Density-matrix conditions for a C₁₀H₆ hydrocarbon with one square and two pentagons in the Hubbard model

The molecule is C₁₀H₆, with the SMILES C1=CC2=C3C=CC=C3C2=C1. Its 10 carbons, numbered in that order, have one π orbital each, and the 12 bonds are 1–2–…–10, 1–10, 3–9 and 4–8. The Hamiltonian is H = −t Σ hᵢⱼ + U Σ nᵢ↑nᵢ↓, where hᵢⱼ = Σσ (c†ᵢσ cⱼσ + h.c.) hops along a bond. Here t = 1 and U = 6, so energies are in units of t.

We bound E₀, the lowest energy of this finite lattice model with 10 π electrons and any spin, by minimizing ⟨H⟩ under conditions that every two-electron density matrix obeys. The dual solutions are verified in interval arithmetic.

Bounds are rounded outwards (lower ones down, upper ones up, after a tiny safety margin that can shift even round values). Gaps, gains and their percentages come from the printed numbers.

The Hückel levels are −2.562, −1.732, −1 (twice), −0.414, 0, 1, 1.562, 1.732 and 2.414, so 10 free electrons close a shell below a gap of 0.414. The best determinant found, which breaks spin symmetry with |n↑ − n↓| up to 0.89, gives E₀ ≤ −3.276 and a Lanczos vector of spin 0 over 63,504 determinants gives E₀ ≤ −4.480, a correlation energy of 1.204.

Averaged over spin rotations and the four permutations of the atoms that preserve H, the one- and two-electron density matrices have 719 distinct entries, which fix ⟨H⟩ and are tied by ⟨Σnᵢ⟩ = 10 and ⟨c†c(Σnᵢ − 10)⟩ = 0. Condition D asks for ⟨A†A⟩ ≥ 0 for every combination A of products cc, which gives blocks of 55 singlet and 45 triplet pairs. Alone, it lets all 45 electron pairs take the ground state of two electrons with the one-body terms divided by 9. That energy is at least −0.5085 for a singlet and −0.4771 for a triplet, so E₀ ≥ 45×(−0.5085) = −22.8825. This puts 8.69 electrons in one orbital.

Q does the same for c†c†, and G for c†c less a constant, with 100 charge and 100 spin operators. T1 and T2 ask for ⟨A†A + AA†⟩ ≥ 0 with A made of ccc or of c†cc, in which three-electron terms cancel; T2 has 1000 spin-½ and 450 spin-3/2 operators. Symmetry splits the blocks further.

conditions | largest block | seconds | E₀ ≥ | gap/correlation energy
DQ | 18 | 1.1 | −8.061 | 297%
DG | 26 | 3.6 | −5.482 | 83%
DQG | 26 | 4.0 | −5.388 | 75%
DQG + T1 | 83 | 16 | −4.972 | 41%
DQG + T2 terms within a bond | 26 | 4.5 | −5.388 | 75%
DQG + T2 terms on any two atoms | 72 | 7.1 | −5.031 | 46%
DQG + T1 + T2 | 252 | 140 | −4.797 | 26%

The optima found violate the missing conditions by these lowest eigenvalues, for A with a unit vector of coefficients over distinct products of spin orbitals.

optimum | Q (singlet, triplet) | G (charge, spin) | T1 (spin ½, 3/2) | T2 (spin ½, 3/2)
D | −3.6, −3.6 | −8.2, −35 | −3.8, −3.8 | −35, −35
DQ | imposed | −0.73, −0.73 | −0.17, −0.12 | −0.84, −0.82
DG | −0.077, −0.010 | imposed | −0.13, −0.041 | −0.16, −0.094
DQG | imposed | imposed | −0.10, −0.046 | −0.13, −0.092
DQG + T1 | imposed | imposed | imposed | −0.029, −0.036

A most violated T2 operator at the DQG optimum has 1%, 56% and 43% of its weight on one, two and three atoms. Of the 0.591 that T1 and T2 gain together, T1 alone brings 70% and T2 within bonds 0%. Taking one block out of DQG lowers its unrounded bound by 0.372 for G's spin block, 0.138 for G's charge block, 0.092 for Q's singlets and 0.090 for D's singlets, and by under 0.001 for D's triplets or Q's triplets. Some of the uncertified optimal moments compare with the symmetry-averaged trial state's as follows.

moment | DQ | DQG | all five | trial state
⟨n₁⟩ | 1.000 | 1.001 | 1.000 | 0.998
⟨n₂⟩ | 1.004 | 1.001 | 1.001 | 1.004
⟨n₃⟩ | 0.996 | 0.999 | 0.999 | 0.997
⟨n₁↑n₁↓⟩ | 0.041 | 0.056 | 0.058 | 0.056
⟨n₂↑n₂↓⟩ | 0.042 | 0.056 | 0.058 | 0.060
⟨n₃↑n₃↓⟩ | 0.041 | 0.064 | 0.070 | 0.065
⟨h₁₂⟩ | 0.996 | 0.804 | 0.767 | 0.745
⟨h₂₃⟩ | 0.966 | 0.785 | 0.750 | 0.751
⟨h₃₄⟩ | 0.823 | 0.677 | 0.695 | 0.739
⟨h₃₉⟩ | 0.521 | 0.604 | 0.549 | 0.347
⟨S₁·S₂⟩ | −0.842 | −0.402 | −0.362 | −0.348
⟨S₂·S₃⟩ | −0.817 | −0.369 | −0.336 | −0.346
⟨S₃·S₄⟩ | −0.566 | −0.235 | −0.287 | −0.374
⟨S₃·S₉⟩ | −0.246 | −0.181 | −0.187 | −0.079
natural occupation 4 | 1.756 | 1.528 | 1.475 | 1.410
natural occupation 5 | 1.394 | 1.185 | 1.194 | 1.296
natural occupation 6 | 0.656 | 0.908 | 0.886 | 0.768
natural occupation 7 | 0.244 | 0.441 | 0.523 | 0.601

As U varies, the first three rungs give these lower bounds.

U | best determinant | trial spin | E₀ ≤ | DQ | DG | DQG | last gap/correlation energy
−4 | −24.811 | 0 | −26.385 | −180.001 | −26.997 | −26.929 | 35%
1 | −10.880 | 0 | −11.039 | −11.600 | −11.113 | −11.095 | 35%
2 | −8.357 | 0 | −9.011 | −10.472 | −9.331 | −9.259 | 38%
4 | −4.804 | 0 | −6.111 | −9.029 | −6.955 | −6.861 | 57%
8 | −2.476 | 0 | −3.506 | −7.334 | −4.499 | −4.413 | 88%
16 | −1.247 | 0 | −1.841 | −5.528 | −2.581 | −2.525 | 115%